Finite-size gap criteria for a qutrit chain with a matrix-product ground state

On an infinite chain with the states |0⟩, |1⟩, |2⟩, Ω has amplitudes ⋯A(s₁)A(s₂)⋯, where
A(0) = [[2,0], [0,0]]
A(1) = [[0,1], [2,0]]
A(2) = [[0,0], [0,1]]
In H = Σhᵢ, each h projects 2 adjacent sites on the kernel of their density matrix in Ω. Bound the bulk gap Δ.

All bounds are rounded outwards (lower ones down, upper ones up). The percentage width comes from the printed bounds, as does the percentage after “at least”, which is rounded down.

The entries of A(s₁)A(s₂) give the 2-site states that occur in Ω:
(1,1): 4|00⟩ + 2|11⟩
(1,2): 2|01⟩ + |12⟩
(2,1): 4|10⟩ + 2|21⟩
(2,2): 2|11⟩ + |22⟩
They span 4 of 9 dimensions. Products of length 2 span all 2×2 matrices and 3 sites have exactly 4 zero-energy states. So on any longer stretch those differ only by their end indices, and Ω is the infinite chain's only one. The range of h is the orthogonal complement, spanned by these orthogonal vectors (squared norms in brackets):
φ₁ = |02⟩ (1)
φ₂ = |20⟩ (1)
φ₃ = |00⟩ − 2|11⟩ + 4|22⟩ (21)
φ₄ = |01⟩ − 2|12⟩ (5)
φ₅ = |10⟩ − 2|21⟩ (5)

H² is H plus anticommutators, and only those of overlapping terms can be negative. Projectors obey {h₁,h₂} ≥ −c(h₁ + h₂), where c² is the largest eigenvalue x < 1 of h₁h₂. Its distinct blocks with such an x above 0, with the inner products of the unnormalized vectors:
φ₁|2⟩, φ₃|0⟩, φ₄|1⟩ against |2⟩φ₂, |0⟩φ₃, |1⟩φ₅: [[0,4,0], [4,1,−2], [0,−2,4]]; (x − 1)(11025x² − 13696x + 4096) = 0; x = 0.741
φ₃|1⟩, φ₄|2⟩, φ₅|0⟩ against |1⟩φ₃, |0⟩φ₄, |2⟩φ₅: [[4,1,−8], [−8,−2,0], [1,0,−2]]; (x − 1)(275625x² − 163825x + 256) = 0; x = 0.593
φ₂|0⟩, φ₃|2⟩, φ₅|1⟩ against |0⟩φ₁, |2⟩φ₃, |1⟩φ₄: [[0,1,0], [1,16,4], [0,4,1]]; (x − 1)(11025x² − 226x + 1) = 0; x = 0.0140
φ₁|1⟩, φ₄|0⟩ against |1⟩φ₂, |0⟩φ₅: [[0,−2], [−2,1]]; (25x − 16)(x − 1) = 0; x = 16/25
φ₂|1⟩, φ₅|2⟩ against |1⟩φ₁, |2⟩φ₄: [[0,1], [1,4]]; (25x − 1)(x − 1) = 0; x = 1/25
So c ≤ 0.861: H² ≥ (1 − 2c)H has coefficient −0.722 and fails.

Finite-size criteria. Let εₘ be the least nonzero level of m consecutive terms. Here ε₆ ≥ 0.1492, so for weights wⱼ the translates of (Σwⱼhⱼ)² sum to at least ε₆(Σwⱼ)²H/6, by Cauchy–Schwarz. That sum counts the products of terms n apart with weight qₙ = Σwⱼwⱼ₊ₙ. Compared with q₁H², it lacks only products of commuting terms, which are ≥ 0, and h² = h bounds its excess.
Knabe's flat weights: w = (1, 1, 1, 1, 1, 1), q = (6, 5, 4, 3, 2, 1), so 5H² + H ≥ (6²/6)·0.1492H, which is empty unless ε₆ > 1/6.
Gosset and Mozgunov's j(m + 1 − j): w = (3, 5, 6, 6, 5, 3), q = (140, 126, 96, 61, 30, 9), so 126H² + 14H ≥ (28²/6)·0.1492H, and Δ ≥ 0.0436.

The transfer map E(X) = ΣA(s)XA(s)ᵀ is [[4,1], [4,1]] on X₁₁,X₂₂ and [[0,2], [2,0]] on X₁₂,X₂₁. From (x + 2)x(x − 2)(x − 5) = 0 its top eigenvalue is λ = 5, with left eigenvector L = diag(4, 1) and right R = diag(1, 1). The next in modulus is 2, so the correlation length is 1.09.

Upper bound. Superpose, with phases zˣ = e^(ikx), the states in which site x has B in place of A, where B(0) = e₁₂ + 2e₂₁, B(1) = 2e₂₂, B(2) = 0 in matrix units eᵢⱼ. A term of H feels only the copies with B under it, and each φ contributes:
φ | N = ⟨φ|BA + zAB⟩ | tr(N†LNR)/‖φ‖²
φ₁ | e₁₂ | 4
φ₂ | 2ze₂₁ | 4
φ₃ | −2ze₁₂ − 4e₂₁ | 32/21
φ₄ | 2e₁₁ − 2e₂₂ | 4
φ₅ | 2ze₁₁ − 2ze₂₂ | 4
The sum 368/21, over λ²tr(LR) = 125, is the energy per site: 368/2625 at k = 0. Copies 0,1,2,3 sites apart overlap by 12/25, 0, 144/625, 0, and the Fourier sum of all overlaps is the squared norm per site, 36/35. So Δ ≤ 92/675. The single mode Σₓe^(ikx)(Oₓ − ⟨O⟩)Ω with O = |0⟩⟨1| and k = 0 gives 46/185. Optimizing B on 1, 2, 3, 4, 5 sites (8, 24, 72, 216, 648 parameters, 3 s) gives Δ ≤ 0.1362, 0.1339, 0.13309, 0.13298, 0.13297 at k = 0.

The lower bounds from each length follow, except Knabe's, which is never positive. A semidefinite program also finds a γ for which H² − γH splits into positive m-term pieces and positive distant products, so Δ ≥ γ.
m | largest matrix | εₘ ≥ | Gosset–Mozgunov | unknowns in the program | γ | seconds
2 | 7 | 0.1393 | none | 5 | fails (≈ −0.34) | 0.01
3 | 19 | 0.1633 | none | 59 | 0.110 | 0.04
4 | 51 | 0.1519 | none | 525 | 0.1288 | 0.2
5 | 141 | 0.1571 | 0.0155 | 4407 | 0.13213 | 19
6 | 393 | 0.1492 | 0.0436 | – | not run | 0.4

So 0.13213 ≤ Δ ≤ 0.13297, a width of 0.63% of the upper bound. The level ε₆ exceeds Δ by at least 12%.

Multiplying A(2) by t and rebuilding h gives these brackets, from γ on 4 terms and B on 4 sites:
t | correlation length | Δ
1/3 | 1.13 | 0.00357 to 0.00387
1/2 | 1.12 | 0.0177 to 0.0189
1 | 1.09 | 0.128 to 0.133
2 | 0.910 | 0.348 to 0.351
3 | 0.927 | 0.308 to 0.311